A donor with three different masses

The masses along x, y and z are 1, 2.5 and 10. In effective atomic units H = ½p_x² + 0.2p_y² + 0.05p_z² − 1/r. Enclose E, the lowest level with odd parity under x → −x, even parity under y → −y and odd parity under z → −z, in the 3D continuum.

Bounds are rounded outwards (lower ones down, upper ones up). Gaps and percentages come from the printed numbers.

Lowering every inverse mass to 0.1 leaves a Coulomb level with n = 3, so E ≥ −1/(2·0.1·3²) ≥ −0.5556. The kinetic energy contains 0.05(p_x² + p_y² + p_z²), 0.15(p_x² + p_y²) and 0.3p_x². Each can take part of the charge, as a Coulomb problem in 3, 2 and 1 dimensions with n ≥ 3, 3/2 and 1. Shares in the ratio 0.9 : 0.675 : 0.6 give E ≥ −1/4.35 ≥ −0.2299. From above, the trial function r² e^(−λr) with nℓ, abs(m) = 3d, 1 has ⟨H⟩ = (37/140)λ² − (1/3)λ, and λ = 0.63 gives E ≤ −0.1051.

To prove E ≥ ε, show that H − ε has no negative eigenvalue. For a share t of the kinetic energy, write H − ε = [t(p² + λ²)/2 − 1/r] + W. The bracket is diagonal in the Sturmians, which are Coulomb functions with the common exponent λ and ⟨1/r⟩ = 1. Its entries are tλn − 1, with n = radial nodes + ℓ + 1, so only the first few are negative. W is a sum of squares ‖Xψ‖². Projecting each Xψ on a few Sturmians can only lower it, and leaves a finite matrix (Bazley–Fox).

Take t = 0.1, λ = 1.9 and ε = −0.1806, so that W = 0.45p_x² + 0.15p_y² + 0.0001. Drop the last term, which is positive. Let c₁ to c₈ be ψ's coefficients on (nℓ, abs(m)) = (3d, 1), (4d, 1), (5d, 1), (5g, 3), (5g, 1), (6d, 1), (6g, 3), (6g, 1). The bracket is nonnegative on all others, and on these it gives
  −0.43c₁² − 0.24c₂² − 0.05c₃² − 0.05c₄² − 0.05c₅² + 0.14c₆² + 0.14c₇² + 0.14c₈².
Projected on n ≤ 5, the term in p_x² adds
  1.083(c₁ + (17√6/114)c₂ − 0.1149c₃ − (25√2/76)c₄ + 0.5275c₅ − (2√14/133)c₆ − (5√5/76)c₇ + 0.1668c₈)²
  + 1.148(c₂ + (9√14/119)c₃ + (√3/102)c₄ − (√21/238)c₅ − (4√21/119)c₆ − (5√30/68)c₇ + 0.4567c₈)²
  + 0.7760(c₃ + (√42/108)c₄ − (√6/36)c₅ + (√6/4)c₆ + (√105/54)c₇ − (√15/18)c₈)²
  + 0.4750(c₄ + (√10/10)c₇)²
  + 0.4750(c₅ + (√10/10)c₈)²
  + 0.4275(c₆)²
  + 0.4275(c₇)²
  + 0.4275(c₈)².
The term in p_y² adds
  0.1188(c₁ + (2√6/15)c₂ − (√21/21)c₃ + √2 c₄ + (√14/7)c₅ − (√14/35)c₆ + (√5/5)c₇ + (√35/35)c₈)²
  + 0.1140(c₂ − (√21/14)c₆ + (√30/4)c₇ + (√210/28)c₈)².
The sum has the diagonal 0.772, 1.18, 0.838, 0.900, 0.764, 0.903, 1.09, 0.954. Eliminating c₈ down to c₁ gives the pivots 0.954, 1.06, 0.849, 0.695, 0.780, 0.601, 0.472, 0.052. With no negative pivots, E ≥ −0.1806.

Now every square is projected on n ≤ N + 1 and ℓ ≤ max ℓ + 1. The upper bound is Rayleigh–Ritz's on n ≤ N, with its own λ, and both are checked in interval arithmetic.
N | max ℓ | functions | λ | t | lower | upper | gap/binding | seconds, given λ
3 | 2 | 1 | 1.9 | 0.099 | −0.183 | −0.105 | 0.57 | 0.08
4 | 3 | 2 | 1.5 | 0.099 | −0.171 | −0.105 | 0.48 | 0.08
5 | 4 | 5 | 1.7 | 0.099 | −0.154 | −0.1270 | 0.20 | 0.07
7 | 6 | 14 | 1.5 | 0.099 | −0.1407 | −0.1338 | 0.050 | 0.08
9 | 8 | 30 | 1.5 | 0.099 | −0.13754 | −0.13604 | 0.011 | 0.09
12 | 11 | 70 | 1.5 | 0.099 | −0.13692 | −0.13660 | 0.0023 | 0.1
16 | 12 | 154 | 1.5 | 0.099 | −0.136818 | −0.136758 | 4.4e-4 | 0.2
22 | 14 | 336 | 2 | 0.068 | −0.1367972 | −0.1367852 | 8.8e-5 | 0.5
30 | 17 | 672 | 1.5 | 0.099 | −0.1367934 | −0.1367909 | 1.8e-5 | 2
The binding energy obeys 0.1367909 ≤ −E ≤ 0.1367934, and relative gaps use its lower end. The earlier lower bounds fall short of the best upper one by 306% (heaviest mass), 68% (split charge) and 32% (the worked projection).

At N = 16 and ε = −0.136818, W = 0.4505p_x² + 0.1505p_y² + 0.0005p_z² + 0.025443. Without the term in p_x², the bound is −0.44; without p_y², the bound is −0.161; without p_z², the bound is −0.13716.

Keeping only the lowest angular momenta, at N = 16 and the same λ, with t searched afresh:
max ℓ | its weight in ψ at N = 30 (uncertified) | lower | upper
2 | 0.7155 | −0.27 | −0.105
4 | 0.2229 | −0.154 | −0.1272
6 | 0.0494 | −0.1398 | −0.1342
8 | 0.0099 | −0.13736 | −0.13615
10 | 0.0019 | −0.13691 | −0.13664

The best Ritz function's moments (uncertified), with the first trial's in brackets, are ⟨1/r⟩ ≈ 0.274 (0.210), ⟨x²⟩ ≈ 15.8 (15.1), ⟨y²⟩ ≈ 2.90 (5.04), ⟨z²⟩ ≈ 3.64 (15.1), ⟨p_x²⟩ ≈ 0.167 (0.170), ⟨p_y²⟩ ≈ 0.0985 (0.0567) and ⟨p_z²⟩ ≈ 0.673 (0.170).

Other levels, bounded the same way:
sector | level | lower | upper | level − E ≥ | ≤
even in x, even in y, even in z | 1 | −1.29417 | −1.29391 | −1.15738 | −1.15711
even in x, even in y, odd in z | 1 | −0.50595 | −0.50591 | −0.36916 | −0.36911
even in x, odd in y, even in z | 1 | −0.31296 | −0.31293 | −0.17617 | −0.17613

The sector's lowest level of H + gp_z² is concave in g, and its slope is the mean ⟨p_z²⟩. So the chords between lower bounds at ±g and E ≤ −0.1367909 enclose that mean.
g | lower at g | lower at −g | mean ≥ | ≤
0.01 | −0.1306267 | −0.1442583 | 0.61 | 0.75
0.002 | −0.1354711 | −0.1381667 | 0.659 | 0.688
0.0002 | −0.1366589 | −0.1369283 | 0.660 | 0.687